Ground-state bootstrap of a circuit of four Josephson junctions on three islands

Superconducting islands 1, 2 and 3 and the ground, 0, are joined by the junctions 1–0, 1–2, 2–0 and 2–3 (area 0.5, two pairs at a time). A junction of the default area, 1, has capacitance C and Josephson energy 2, in units of e²/2C. A further capacitance C joins 1–3. H = 4nᵀc⁻¹n + V, where c is the capacitance matrix in units of C, nⱼ = −i ∂/∂φⱼ counts Cooper pairs, with no cut-off, and
  V = −2 cos φ₁ − 2 cos φ₂ − 2 cos(φ₁ − φ₂) − cos(2φ₂ − 2φ₃).
Bound the ground energy E₀ on both sides.

Bounds, including derived ones, are rounded outwards (lower ones down, upper ones up). Gaps and growth factors come from the printed numbers.

Here c = [3, −1, −1; −1, 2.5, −0.5; −1, −0.5, 1.5], so the charging energy is (28n₁² + 32n₁n₂ + 48n₁n₃ + 28n₂² + 40n₂n₃ + 52n₃²)/11. The ground state is invariant under φ₃ → φ₃ + π and (φ₁, φ₂, φ₃) → (−φ₁, −φ₂, −φ₃). For an angle θ, write i[H, θ] = 2κm with [θ, m] = i, and V′ = i[m, V]. The stationarity of m sin tθ is the recursion 2κt⟨m cos tθ m⟩ = ⟨V′ sin tθ⟩ − ½κt³⟨cos tθ⟩. For instance, at t = 1:
  θ = φ₁: κ = 28/11, m = (7n₁ + 4n₂ + 6n₃)/7, V′ = (14 sin φ₁ + 8 sin φ₂ + 6 sin(φ₁ − φ₂) − 4 sin(2φ₂ − 2φ₃))/7
    ⟨m cos θ m⟩ = (77 − 98⟨cos φ₁⟩ + 33⟨cos φ₂⟩ − 77⟨cos 2φ₁⟩ − 44⟨cos(φ₁ + φ₂)⟩ + 44⟨cos(φ₁ − φ₂)⟩ − 33⟨cos(2φ₁ − φ₂)⟩ + 22⟨cos(φ₁ + 2φ₂ − 2φ₃)⟩ − 22⟨cos(φ₁ − 2φ₂ + 2φ₃)⟩)/392
  θ = φ₁ − φ₂: κ = 24/11, m = (3n₁ − 3n₂ + n₃)/6, V′ = (3 sin φ₁ − 3 sin φ₂ + 6 sin(φ₁ − φ₂) − 4 sin(2φ₂ − 2φ₃))/3
    ⟨m cos θ m⟩ = (66 + 33⟨cos φ₁⟩ + 33⟨cos φ₂⟩ − 72⟨cos(φ₁ − φ₂)⟩ − 33⟨cos(2φ₁ − φ₂)⟩ − 33⟨cos(φ₁ − 2φ₂)⟩ − 66⟨cos(2φ₁ − 2φ₂)⟩ + 44⟨cos(φ₁ + φ₂ − 2φ₃)⟩ − 44⟨cos(φ₁ − 3φ₂ + 2φ₃)⟩)/288

For a real periodic F, H is the local energy ε = (H exp F)/exp F plus a positive form in the operators ∂ⱼ − ∂ⱼF. Take
  F = 0.44 cos φ₁ + 0.44 cos φ₂ + 0.46 cos(φ₁ − φ₂) + 0.07 cos(2φ₂ − 2φ₃)
  ∂₁F = −0.44 sin φ₁ − 0.46 sin(φ₁ − φ₂)
  ∂₂F = −0.44 sin φ₂ + 0.46 sin(φ₁ − φ₂) − 0.14 sin(2φ₂ − 2φ₃)
  ∂₃F = 0.14 sin(2φ₂ − 2φ₃)
  ε = (−5220 − 7568 cos φ₁ − 7568 cos φ₂ + 1694 cos 2φ₁ + 1936 cos(φ₁ + φ₂) − 8786 cos(φ₁ − φ₂) + 1694 cos 2φ₂ + 1518 cos(2φ₁ − φ₂) + 1518 cos(φ₁ − 2φ₂) − 308 cos(φ₂ − 2φ₃) + 1587 cos(2φ₁ − 2φ₂) − 644 cos(φ₁ + φ₂ − 2φ₃) + 125 cos(2φ₂ − 2φ₃) − 308 cos(φ₁ + 2φ₂ − 2φ₃) + 308 cos(φ₁ − 2φ₂ + 2φ₃) + 308 cos(3φ₂ − 2φ₃) + 644 cos(φ₁ − 3φ₂ + 2φ₃) + 245 cos(4φ₂ − 4φ₃))/6875
A sum of squares proves ε ≥ −3.21, so E₀ ≥ −3.21.

At level L, an operator O combines products of up to L of V's exponentials, and of up to L − 1 with one nⱼ. Every state has ⟨O†O⟩ ≥ 0, and the ground state is stationary and has ⟨O†[H, O]⟩ ≥ 0 too. The least and greatest ⟨H⟩ that they allow bound E₀, by exactly checked semidefinite duals. The gap is from the lower bound to the best trial energy, relative to the energy gained from V, −E₀ ≈ 2.57.

L | operators | lower, from ⟨O†O⟩ alone | lower | upper | gap | seconds
1 | 12 | −3.06 | −2.91 | none | 0.13 | 0.1
2 | 62 | −2.622 | −2.5825 | 2.80 | 0.0032 | 7

Trial states give E₀ ≤ −2.05 (a product state) and E₀ ≤ −2.5743 (all |nⱼ| ≤ 9). With constraints left out at level 2:

restriction | lower | distance from the best trial energy grows by
no exponential multiplies an nⱼ | −2.68 | ×13
only multiples of one term's angle | −2.589 | ×1.8
no product of two exponentials | −2.645 | ×8.6
no new operator uses φ₁ − φ₂ | −2.615 | ×5.0
no new operator uses φ₂ | −2.611 | ×4.5

The constraints bound other means too. The last two columns are uncertified.

mean of | certified at level 2, with ⟨H⟩ ≤ the trial energy | an optimum of ⟨O†O⟩ ≥ 0 at level 1 | product state
cos φ₁ | [0.655, 0.680] | 0.68 | 0.67
cos(φ₁ − φ₂) | [0.679, 0.702] | 0.70 | 0.45
cos φ₂ | [0.655, 0.680] | 0.68 | 0.67
cos(2φ₂ − 2φ₃) | [0.0709, 0.0763] | 0.16 | 0.0029
n₁² | [0.413, 0.453] | 0.34 | 0.30
n₁n₂ | [−0.248, −0.220] | −0.17 | 0 within 10⁻⁴
n₃² | [0.0105, 0.0157] | 0.029 | 0.00031

O = −0.3 sin φ₁ + 0.3 sin φ₂ − sin(φ₁ − φ₂) has zero mean, ⟨O[H, O]⟩ ≤ 2.167 and ⟨O²⟩ ≥ 0.615, so E₁ − E₀ ≤ 3.524 (diagonalization gives 2.405). The harmonic approximation min V + ½Σω, with min V ≈ −7 and ω ≈ 2.87, 4, 5.83, gives −0.65, which is provably too high.